Bound states of a waveguide link with two leads

· · · · A · · · ·
· · · B C D E F ·
· G H I · J · K →
← L · M · N · · ·

The lettered columns are 2, 2, 3, 2, 2, 2 and 2 wide, and the rows, from the top, 3, 2, 2 and 3 high. Each arrow continues its row or column to infinity. With hard walls, bound the eigenvalues λₙ of −∇² below the continuum.

Bounds are rounded outwards (lower ones down, upper ones up).

The leads are 2 and 3 wide, so the continuum's edge is π²/9 = 1.096623. Cutting off the leads and separating these pieces, with Neumann conditions on all sides that aren't entirely wall, can only lower any level that lies below the edge:

piece | size | hard on | levels/π²
A | 2×3 | left, right, top | too high: (1/2)² + (1/6)² = 5/18
BI | 3×4 | top | 0 + (1/8)² = 1/64; too high: (1/3)² + (1/8)² = 73/576
C | 2×2 | bottom | 0 + (1/4)² = 1/16; too high: (1/2)² + (1/4)² = 5/16
DEF | 6×2 | right, top | (1/12)² + (1/4)² = 5/72; too high: (1/4)² + (1/4)² = 1/8
G | 2×2 | left, top | too high: (1/4)² + (1/4)² = 1/8
H | 2×2 | bottom, top | too high: 0 + (1/2)² = 1/4
JN | 2×5 | left, right, bottom | too high: (1/2)² + (1/10)² = 13/50
K | 2×2 | left, bottom | too high: (1/4)² + (1/4)² = 1/8
L | 2×3 | right, bottom | (1/4)² + (1/6)² = 13/144; too high: (1/4)² + (1/2)² = 5/16
M | 3×3 | left, right, bottom | too high: (1/3)² + (1/6)² = 5/36

With four values below 1/9, at most four levels lie there. Hard walls around BIM give 58/441, too high to show binding.

Hersch's method gives each shared border its own number p, and adds p∫ψ² over that border to the energy on one side and −p∫ψ² on the other, which changes nothing in total. Each rectangle then separates into intervals with these Robin coefficients at their ends (∞ at walls, 0 at leads), and the lettered part's energy is at least the lowest rectangle's level. The table gives each interval's two coefficients and its ground state, with rounded constants and coordinates measured within the rectangle, and adds up the exact levels, each rounded down.

cell | x ends: ground state | y ends: ground state | level ≥
A | (∞, ∞): sin(πx/2) | (−1.22, ∞): sinh(1.22(3−y)) | 2.467 − 1.485 = 0.982
B | (∞, 0.65): sin(0.760x) | (−0.19, ∞): sin(0.641(2−y)) | 0.576 + 0.411 = 0.987
C | (−0.65, 0.67): sinh(0.648(2−x) + 2.1) | (∞, 1.22): sin(1.19y) | −0.421 + 1.404 = 0.983
D | (−0.67, 1.2): sinh(0.639(2−x) + 0.59) | (1.21, ∞): sin(1.18(2−y)) | −0.409 + 1.400 = 0.991
E | (−1.2, 0.38): cosh(1.21(2−x) + 0.33) | (∞, ∞): sin(πy/2) | −1.464 + 2.467 = 1.003
F | (−0.38, ∞): sin(0.414(2−x)) | (0.22, ∞): sin(0.905(2−y)) | 0.171 + 0.818 = 0.989
G | (∞, −0.08): sin(0.731x) | (−0.15, ∞): sin(0.676(2−y)) | 0.534 + 0.457 = 0.991
H | (0.08, −1.2): cosh(1.22x + 0.066) | (∞, ∞): sin(πy/2) | −1.480 + 2.467 = 0.987
I | (1.2, ∞): sin(0.843(3−x)) | (0.44, 0.19): cos(0.524y − 0.70) | 0.710 + 0.274 = 0.984
J | (∞, ∞): sin(πx/2) | (1.22, −1.21): sinh(1.21y + 2.7) | 2.467 − 1.464 = 1.003
K | (∞, 0): sin(πx/4) | (∞, −0.22): sin(0.613y) | 0.616 + 0.375 = 0.991
L | (0, ∞): cos(πx/4) | (∞, 0.15): sin(0.605y) | 0.616 + 0.365 = 0.981
M | (∞, ∞): sin(πx/3) | (∞, −0.44): sinh(0.337y) | 1.096 − 0.114 = 0.982
N | (∞, ∞): sin(πx/2) | (∞, −1.22): sinh(1.22y) | 2.467 − 1.485 = 0.982

The lowest is 0.981, which is below the edge and decides nothing.

Cut each lead off. A hard wall at the cut raises the levels. A Robin wall with the coefficient κ = √(t − ε), where t is that lead's threshold, can only lower any level that lies below the energy ε. With ε at the edge, finite elements (Lehmann–Goerisch from below, Ritz from above) bracket the count:

lead kept, in widths | Robin levels ≥ | hard levels ≤ | count | time
0 | 1.111 | 1.112 | 0 | 0.3 s
1/2 | 1.111 | 1.112 | 0 | 0.4 s
3/2 | 1.111 | 1.112 | 0 | 0.4 s

So no level lies below the edge.